Anharmonic zero-point energy of AuF₂⁻

In dimensionless normal coordinates q ∈ ℝ⁴, without rotational and Coriolis terms, model AuF₂⁻ by H = Σωᵢ(pᵢ² + qᵢ²)/2 + V₃ + V₄ + 0.01Σqᵢ⁶, with pᵢ = −i∂ᵢ. In cm⁻¹, ω₁ = 518 (Au–F stretch), ω₂ = 484 (Au–F stretch), ω₃ = 175 (bend) and ω₄ = 175 (bend), and

V₃ = −63q₁²q₂ − 21q₂³ + 5.4(q₂q₃² + q₂q₄²),
V₄ = 1.1q₁⁴ + 6.5q₁²q₂² − 2.7(q₁²q₃² + q₁²q₄²) + 1.2q₂⁴ − 1.7(q₂²q₃² + q₂²q₄²) − 0.084(q₃⁴ + q₄⁴) − 0.17q₃²q₄².

These are the leading terms, rounded, of a fit to B3LYP/def2-TZVPPD gradients, and the sextic wall is added by hand. Bound the lowest eigenvalue E. All claims are about this model, not about experiment.

Bounds, including any figure marked "at least", are rounded outwards (lower ones down, upper ones up), and the threshold for t is rounded up. Widths and percentages come from the printed numbers.

The wall is needed. Without it, the potential along q = t(0, 0, 1, 0) is 87.5t² − 0.084t⁴, negative beyond t = 32.3, so a wave packet moved out there has arbitrarily low energy.

The harmonic ground state has energy 676, plus ¾(1.1 + 1.2 − 0.168) + ¼(6.5 − 5.4 − 3.4 − 0.17) = 0.9815 from V₄ and 0.075 from the wall. So E ≤ 677.0565. At second order, V₃'s mean slopes lower this by 57.6²/968 = 3.427, and its three-quantum states by 0.898 (0.653 from q₁²q₂). The result, 672.732, is no bound.

For polynomials Wᵢ(q), ‖(∂ᵢ + Wᵢ)ψ‖² ≥ 0 says that pᵢ² ≥ ∂ᵢWᵢ − Wᵢ². So E ≥ L if the potential plus Σωᵢ(∂ᵢWᵢ − Wᵢ²)/2 − L is a sum of squares. A semidefinite program finds W and Gram matrices of sizes 10, 6, 6, 2, 6, 2, 2 and 1, which are then made exact and checked. The slack is the distance from L to the best upper bound, 672.782, relative to the 4.27 by which the harmonic state lies above that.

terms in Wᵢ | coefficients | L | slack | time
linear | 5 | 351.0 | 7540% | 200 ms
linear, and qᵢ², qᵢ³ | 10 | 617.8 | 1290% | 100 ms
any quadratic (without qᵢ³) | 12 | 569.6 | 2420% | 200 ms
cubic in qᵢ and one other mode | 28 | 672.26 | 12% | 100 ms
any cubic | 28 | 672.26 | 12% | 100 ms

Ritz's method gives E ≤ 673.67 with up to 2 quanta (15 states), 672.784 with up to 4 quanta (70 states) and 672.782 with up to 6 quanta (210 states). Up to 14 quanta change none of these digits.

The last certificate's largest terms are

W₁ ≈ 0.998q₁ − 0.083q₁q₂ − 0.003q₁q₃² − 0.003q₁q₄² + 0.002q₁q₂²
W₂ ≈ 0.998q₂ − 0.083 − 0.043q₂² − 0.041q₁² + 0.006q₃²
W₃ ≈ 0.995q₃ + 0.014q₂q₃ − 0.007q₁²q₃ − 0.006q₂²q₃ − 0.001q₃q₄²
W₄ ≈ 0.995q₄ + 0.014q₂q₄ − 0.007q₁²q₄ − 0.006q₂²q₄ − 0.001q₃²q₄

To first order, −63q₁²q₂ calls for 2·(−63)/1520 = −0.083 as the coefficient of q₁q₂ in W₁; the optimum has −0.083. The dual program is a relaxation: it minimizes the energy over moments of q that obey just these inequalities. The next table gives the fall in L when one Wᵢ alone is kept linear, and uncertified moments for linear W / cubic W / the best Ritz state.

mode | loss | ⟨q⟩ | ⟨q²⟩ | ⟨q⁴⟩
1 (518) | 82 | 0 | 1.213 / 0.508 / 0.507 | 96.90 / 0.63 / 0.77
2 (484) | 36 | 0.049 / 0.120 / 0.119 | 0.689 / 0.521 / 0.520 | 31.01 / 0.66 / 0.82
3 (175) | 0.13 | 0 | 1.272 / 0.506 / 0.505 | 106.57 / 0.77 / 0.77
4 (175) | 0.13 | 0 | 1.272 / 0.506 / 0.505 | 106.57 / 0.77 / 0.77

Of the first row's slack, the second row (one-mode terms) removes 83%, and the fourth (those and pairs of modes) 99.84%. For this model of AuF₂⁻, 672.26 ≤ E ≤ 672.782, a width of 0.078% of E. The harmonic value 676 is too high by at least 3.2, and the second-order one is not excluded. With the wall raised from 0.01, the same methods give [672.59, 672.95] (width 0.36) at 0.03 and [673.05, 673.50] (width 0.45) at 0.1.

Gaps and ratios use the printed bounds unless stated. Intermediate decimals and uncertified values are each rounded from full precision, but the second-order result uses the printed terms. The final lower bound is the row 'any cubic', and needs its whole certificate, not just the terms printed.